Partition function of an Ising ferromagnet on a 3×5 torus

Spins σ = ±1 on sites a to o have H = −ΣJσσ′ over 30 bonds.
J = 1: ab, ae, af, ak, bc, bg, bl, cd, ch, cm, de, di, dn, ej, eo, fg, fj, fk, gh, gl, hi, hm, ij, in, jo, kl, ko, lm, mn, no
Bound ln Z at kT = 3.

Bounds are rounded outwards (lower ones down, upper ones up), and the gaps between them come from the printed numbers.

As a trial state, keep only the tree ae, af, ak, bc, bg, bl, cd, ch, cm, de, di, dn, ej, eo. Correlations multiply along it, with t = tanh(1/3) = 0.3215, so the other bonds' J⟨σσ⟩ are: ab via edc, t⁴; fg via aedcb, t⁶; fj via ae, t³; fk via a, t²; gh via bc, t³; gl via b, t²; hi via cd, t³; hm via c, t²; ij via de, t³; in via d, t²; jo via e, t²; kl via aedcb, t⁶; ko via ae, t³; lm via bc, t³; mn via cd, t³; no via de, t³. Gibbs–Bogoliubov adds (5t² + 8t³ + t⁴ + 2t⁶)/T to 15 ln 2 + 14 ln cosh(1/3), so ln Z ≥ 11.426. Retuning the tree's correlations gives 11.777, with dn moving most, to 0.72.

If a random tree contains each bond with probability ρ, then H is the mean of tree models with couplings J/ρ, and convexity bounds ln Z from above. With the three trees
ab, af, ak, bg, ch, dn, ej, eo, gl, hm, ij, ko, lm, mn
ab, ae, ak, bl, cm, de, ej, fg, fk, gh, in, jo, lm, no
af, bc, bg, bl, cd, di, eo, fj, hi, hm, ij, kl, ko, no
equally likely, ln Z ≤ 15 ln 2 + 8 ln cosh(1/2) + 6 ln cosh(1) ≤ 13.961. Over all 10,609,215 spanning trees, ρ is the effective resistance: 38/87 on af, ak, bg, bl, ch, cm, di, dn, ej, eo, fk, gl, hm, in, jo; 72/145 on ab, ae, bc, cd, de, fg, fj, gh, hi, ij, kl, ko, lm, mn, no. That gives 13.710.

Any n sites can hold Σρ ≤ n − 1, and within that limit the best ρ evens out |J|/ρ. The densest part is the whole graph, with Σ|J| = 30 for 14 tree bonds. So ln Z ≤ 15 ln 2 + 14 ln cosh(5/7) ≤ 13.701, whatever the signs.

Splitting Z by the relative signs of some spins merges them into one, which feels the sum of their fields. Each line bounds one branch's ln Z with its own best ρ, after any constant ΣJσσ′/T among the merged spins.
a = g: field 2b + e + 2f + h + k + l; 14 ln 2 + 13 ln cosh(10/13) ≤ 13.222
a = −g: field e − h + k − l; 14 ln 2 + 13 ln cosh(2/3) ≤ 12.402
a = g = k: field 2b + e + 3f + h + 2l + o; 1/3 + 13 ln 2 + ln cosh(1) + 2 ln cosh(5/6) + 9 ln cosh(7/9) ≤ 12.890
a = g = −k: field 2b + e + f + h − o; −1/3 + 13 ln 2 + 10 ln cosh(7/10) + 2 ln cosh(2/3) ≤ 11.366
a = −g = k: field e + f − h + o; 1/3 + 13 ln 2 + 10 ln cosh(2/3) + 2 ln cosh(1/2) ≤ 11.660
a = −g = −k: field e − f − h − 2l − o; −1/3 + 13 ln 2 + 10 ln cosh(7/10) + 2 ln cosh(2/3) ≤ 11.366
a = g = k = j: field 2b + 2e + 4f + h + i + 2l + 2o; 1/3 + 12 ln 2 + ln cosh(4/3) + 10 ln cosh(5/6) ≤ 12.4905
a = g = k = −j: field 2b + 2f + h − i + 2l; 1/3 + 12 ln 2 + 2 ln cosh(5/6) + 6 ln cosh(13/18) + ln cosh(2/3) + 2 ln cosh(1/2) ≤ 11.1704
a = g = −k = j: field 2b + 2e + 2f + h + i; −1/3 + 12 ln 2 + 8 ln cosh(17/24) + 3 ln cosh(2/3) ≤ 10.4656
a = g = −k = −j: field 2b + h − i − 2o; −1/3 + 12 ln 2 + 8 ln cosh(17/24) + 2 ln cosh(2/3) ≤ 10.2581
a = −g = k = j: field 2e + 2f − h + i + 2o; 1/3 + 12 ln 2 + 2 ln cosh(5/6) + 6 ln cosh(13/18) + ln cosh(2/3) + 2 ln cosh(1/2) ≤ 11.1704
a = −g = k = −j: field −h − i; 1/3 + 12 ln 2 + 6 ln cosh(11/18) + 4 ln cosh(1/2) ≤ 10.1885
a = −g = −k = j: field 2e − h + i − 2l; −1/3 + 12 ln 2 + 8 ln cosh(17/24) + 2 ln cosh(2/3) ≤ 10.2581
a = −g = −k = −j: field −2f − h − i − 2l − 2o; −1/3 + 12 ln 2 + 8 ln cosh(17/24) + 3 ln cosh(2/3) ≤ 10.4656
The table sums Z over these branches and those of further splits, giving each its own retuned tree for the lower bound. The spins are picked greedily for the upper bound, in an untimed search. Gaps are relative to ln Z − 15 ln 2, which by enumeration is 2.147.
spins merged | ln Z ≥ | ln Z ≤ | gap | time
ag | 12.042 | 13.587 | 72% | 0.2 s
agk | 12.122 | 13.437 | 61% | 0.4 s
agkj | 12.252 | 13.239 | 46% | 0.5 s
agkjh | 12.345 | 13.144 | 37% | 0.9 s
agkjhb | 12.380 | 13.000 | 29% | 2 s
agkjhbn | 12.450 | 12.875 | 20% | 3 s
agkjhbnd | 12.491 | 12.699 | 9.7% | 4 s

Of five rings of 3 bonds, none is frustrated; of 15 rings of 4 bonds, none is frustrated. Enumeration gives the levels −30 (×2), −22 (×30), −18 (×80), −14 (×510), … and ln Z = 12.544. Bethe's choice ρ = 1 gives 12.034, which the bounds already show to be too low. At other temperatures, without branching, ln Z is bounded as follows.
T | tree ≥ | exact | reweighted ≤
12 | 10.44 | 10.50 | 10.62
6 | 10.62 | 10.85 | 11.28
3/2 | 20.74 | 20.78 | 21.48
3/4 | 40.69 | 40.69 | 40.74